A moment hierarchy for spins 1/2 on a cuboctahedron with capped squares

All 18 sites have spin s = 1/2. H = Σ J Sᵢ·Sⱼ over 48 bonds:
J = 1 on the path 1–2–…–18, 1–6, 1–13, 1–17, 2–4, 2–6, 2–16, 2–17, 3–9, 3–16, 4–6, 4–8, 4–9, 5–7, 5–8, 6–13, 7–11, 7–12, 7–13, 8–10, 8–11, 9–15, 9–16, 10–15, 11–14, 11–15, 12–14, 13–17, 14–17, 14–18, 15–18, 16–18
It has 262,144 states and 48 site symmetries. Enclose its ground-state energy E₀.

Bounds are rounded outwards (lower ones down, upper ones up). Gaps and percentages come from the printed bounds.

Luttinger–Tisza. As a matrix, J + diag(μ) ⪰ 0 for μ = 2 on {1,3,5,10,12,18} and 3 on {2,4,6,7,8,9,11,13…17}. Then H + ½Σ μSᵢ² is a sum of squares, and E₀ ≥ −½Σ μ s(s+1) = −½(6×2×0.75 + 12×3×0.75) ≥ −18.0000. With s² instead, unentangled states have ⟨H⟩ ≥ −6.0000.

Or split H into solvable pieces and their symmetry images, and add up the minima. S(A) sums the spins on the sites A:
  0.25 S(1,2,6)² ≥ 0.25×(1/2)×(3/2) = 0.1875 [24 images]
  0.25 S(2,4,6)² ≥ 0.25×(1/2)×(3/2) = 0.1875 [8 images]
Pairs in several pieces get their full J: 2×0.5 = 1 on 1–2, 2–4 (and pairs equivalent by symmetry). Subtract the squares' s(s+1) terms, 24×0.75 = 18. So E₀ ≥ 24×0.1875 + 8×0.1875 − 18 = −12. Luttinger–Tisza's optimum would make 0.25 S(1,2,6)² ≈ 0.00, below its minimum.

Singlets on 1–17, 2–16, 3–9, 4–5, 6–13, 7–12, 8–10, 11–15, 14–18 give E₀ ≤ −9×0.75 = −6.75.

Matrix-product states of spin 0 keeping 10, 30, 100 and 124 multiplets (2 s) certify E₀ ≤ −9.1278, −9.4255, −9.4523 and −9.4523. From below, minimize ⟨H⟩ over moments that obey ⟨O†O⟩ ≥ 0 for O in a growing span of operators, and two commutator conditions that any ground state meets. Quadratics are Sᵢ·Sⱼ, Sᵢ×Sⱼ and the symmetric traceless tensors SᵢᵃSⱼᵇ. Gaps are relative to the best trial energy, −9.4523:
  the identity and the 18 spins, which is Luttinger–Tisza with the best μ (9 moments, <0.1 s): E₀ ≥ −18.0000, gap 90%
  + quadratics on the 48 bonds (87 moments, <0.1 s): E₀ ≥ −10.4065, gap 10%
  + quadratics on 120 pairs within distance 2 (250 moments, 0.3 s): E₀ ≥ −10.1436, gap 7.3%
  + quadratics on all 153 pairs (258 moments, 0.3 s): E₀ ≥ −10.0324, gap 6.1%
  + ⟨[H, Sᵢ·Sⱼ×Sₖ]⟩ = 0 (258 moments, 0.3 s): E₀ ≥ −10.0186, gap 6.0%
  + ⟨[O†, [H, O]]⟩ ≥ 0 (258 moments, 1 s): E₀ ≥ −9.9410, gap 5.2%
  + Sᵢ(Sⱼ·Sₖ) and Sᵢ·Sⱼ×Sₖ on connected sites (2127 moments, 9 s): E₀ ≥ −9.6381, gap 2.0%
So −0.53545 ≤ E₀/18 ≤ −0.52512. Entanglement gains at least −6 + 9.4523 = 3.4523, and the enclosure's width, 0.1858, is 5.4% of that.

The quadratics gain 7.9676 in reaching −10.0324. That bound falls to −10.1660 (2% of the gain lost) without Sᵢ·Sⱼ, falls to −10.1659 (2% of the gain lost) without Sᵢ×Sⱼ and falls to −10.0476 (under 1% of the gain lost) without the tensors.

Uncertified mean ⟨Sᵢ·Sⱼ⟩ in the last relaxation (trial state in brackets), for 147 of the 153 pairs:
  distance 1: −0.217 (−0.211) on 24 pairs like 1–2, −0.185 (−0.182) on 24 pairs like 2–4
  distance 2: −0.087 (−0.106) on 12 pairs like 1–3, 0.169 (0.181) on 24 pairs like 1–4, −0.057 (−0.071) on 24 pairs like 2–7, 0.180 (0.184) on 12 pairs like 2–9
  distance 3: −0.081 (−0.085) on 24 pairs like 1–8
  distance 4: 0.135 (0.137) on 3 pairs like 1–10
The pieces' gap of 27% arises as the trial state's unrounded correlations give 0.25 S(1,2,6)² ≈ 0.26 against 0.1875 and 0.25 S(2,4,6)² ≈ 0.29 against 0.1875.

With ⟨H⟩ at most the trial energy, quadratics and commutators certify that in any ground state ⟨Sᵢ·Sⱼ⟩, averaged over the 24 pairs like 2–4, is in [−0.218, −0.124], out of [−0.75, 0.25]. Likewise S(S+1) ≤ 3.3, so the total spin is at most 1.